Bounds on the strength of the ¹A′ → ¹A″ line of arsine

Arsine, AsH₃, has three equal bonds from As, spaced evenly about the z axis at the polar angle ∠HAsz, one of them in the yz plane. It has As–H = 1.53 Å and ∠HAsz = 56°. Ĥ is the Coulomb Hamiltonian of 8 electrons (28 more are frozen) in 7 orbitals: 7a₁² 5e⁴ 8a₁² of Hartree–Fock (RHF) in cc-pVDZ, and the 3 virtual combinations closest to the STO-3G space. Its rounded integrals define a finite-basis problem, not the continuum one. Energies are in mEh, with totals counted from E(RHF) = −2235.898 Eh. The Fock levels are 7a₁ −829 (68% on As), 5e −491 (57% on H), 8a₁ −381 (84% on As), 6e 324 (57% on As) and 9a₁ 477 (52% on H). Percentages are uncertified weights of orbitals on sets of like atoms and, below, of vectors in excitations i → a of the RHF determinant (only the largest are listed). The active orbitals are then relaxed to minimize the mean energy of the two states below (CASSCF), and keep their names.

ψ₀ is the lowest of 260 ¹A′ states and ψ₁ the lowest of 230 ¹A″ states (in Cs), ω above it. In the full point group, either may be one component of a degenerate level. Bound T = |⟨ψ₁|Σx|ψ₀⟩|, with the sum over electrons, in bohr, and this component's oscillator strength f = ⅔ωT² (ω in Eh), given sharp floors under the next level of each symmetry. The trial pairs φ₀, φ₁ start from the determinant with RHF's occupations and its best combination of single excitations (rank 0/1), and are improved by the Ritz method in their Krylov spaces. Bounds are rounded outwards. Widths are taken from the printed bounds; other table entries, intermediate steps and diagnostics use unrounded values.

As an exception, the bounds on f come from the printed ones on T and ω. The sines s₀ and s₁ and the margin e are rounded up, and the percentage after “at least” down.

ψ₁ is 87% 8a₁ → 6e and 6.2% 5e → 6e. The second levels, rounded down and proved by untimed Cholesky factorizations, are β = 340 for ¹A′ (47% 8a₁ → 6e) and 334 for ¹A″ (86% 5e → 6e). Filling the highest eigenvalues of x in these orbitals, 2.13, 1.23, 0 and 0, with 8 electrons gives ‖Σx‖ ≤ 6.8.

A trial state with mean energy E and spread σ is within an angle tan θ ≤ σ/(β − E) of its target; call the resulting sines s₀ and s₁. Let t = |⟨φ₁|Σx|φ₀⟩|, and let Δ_j = √(‖Σx φ_j‖² − t²) be the size of whatever else the operator makes of φ_j. Splitting each ψ along and across its φ, Cauchy–Schwarz puts T within e = s₁Δ₀ + s₀Δ₁ + s₀s₁‖Σx‖ of t cos θ₀ cos θ₁.

At Krylov 4, tan θ₀ ≤ 16.71/(340 + 42.04) and tan θ₁ ≤ 23.37/(334 − 243.99), so s₀ = 0.0437 and s₁ = 0.252. There t = 0.8901, Δ₀ = 1.95 (57% 5e → 6e and 32% 5e → 9a₁) and Δ₁ = 2.09 (37% 8a₁² → 6e² and 22% 5e 8a₁ → 6e 9a₁). So e = 0.252×1.95 + 0.0437×2.09 + 0.0437×0.252×6.8 ≈ 0.66, and T lies between 0.9670×0.8901 − e and 0.8901 + e, in [0.2, 1.6]. Temple's corrections σ²/(β − E) are 0.731 and 6.07, which put ω in [279.9, 286.8] about E₁ − E₀ = 286.03.
trial pair | dimensions | ms | t | Δ₀ | Δ₁ | s₀ | s₁ | T | ω | f
rank 0/1 | 1/5 | 0.4 | 1.023 | 2.17 | 2.30 | 0.547 | 0.987 | [0, 8.1] | [−1059, 439] | ≤ 20
Krylov 2 | 2/2 | 0.8 | 0.9464 | 2.00 | 2.14 | 0.207 | 0.745 | [0, 4.0] | [185, 306] | [0, 3.3]
Krylov 4 | 4/4 | 2 | 0.8901 | 1.95 | 2.09 | 0.0437 | 0.252 | [0.2, 1.6] | [279.9, 286.8] | [0, 0.49]
Krylov 6 | 6/6 | 2 | 0.8676 | 1.95 | 2.08 | 0.0142 | 0.0877 | [0.65, 1.08] | [285.02, 285.81] | [0.08, 0.23]
Krylov 8 | 8/8 | 3 | 0.8564 | 1.96 | 2.08 | 0.00297 | 0.0450 | [0.76, 0.96] | [285.48, 285.67] | [0.109, 0.176]
Krylov 12 | 12/12 | 4 | 0.8439 | 1.96 | 2.07 | 0.000250 | 0.0193 | [0.805, 0.883] | [285.589, 285.624] | [0.123, 0.149]
Krylov 16 | 16/16 | 5 | 0.8413 | 1.96 | 2.07 | 1.51×10⁻⁵ | 0.00333 | [0.834, 0.848] | [285.618, 285.620] | [0.1324, 0.1370]
Krylov 24 | 24/24 | 8 | 0.8415 | 1.96 | 2.07 | <10⁻⁷ | 3.63×10⁻⁵ | [0.84143, 0.84158] | [285.618, 285.619] | [0.134812, 0.134862]

At Krylov 16, 99.5% of e comes from the upper state's angle alone; the upper state is 91 below its β, and the lower one 382. At Krylov 24, where one trial state is all but exact, T's interval, of first order in the errors, is 0.018% of its middle wide, while ω's, of second order, is 0.00035%. This space has no diffuse or outer correlating orbitals, so the real line can lie far from the model's. The starting pair gives f = 0.206, at least 52% too high.

Varying As–H, with new orbitals, Krylov 24 gives:
As–H | upper state | s₀ | s₁ | T | ω
1.30 Å | 93% 8a₁ → 6e | <10⁻⁷ | 1.49×10⁻⁵ | [0.913972, 0.914027] | [313.909, 313.910]
1.53 Å | 87% 8a₁ → 6e | <10⁻⁷ | 3.63×10⁻⁵ | [0.84143, 0.84158] | [285.618, 285.619]
1.80 Å | 74% 8a₁ → 6e and 11% 5e → 6e | <10⁻⁷ | 0.000353 | [0.6425, 0.6442] | [244.193, 244.194]
2.10 Å | 55% 8a₁ → 6e | 7.33×10⁻⁷ | 0.0251 | [0.28, 0.40] | [188.104, 188.113]
2.40 Å | 28% 8a₁ → 6e and 18% 5e → 9a₁ | 5.67×10⁻⁶ | 0.451 | [0, 1.1] | [129.4, 130.8]

So T falls at each step up to 2.10 Å. The energy ω falls at each step from 1.30 Å to 2.40 Å.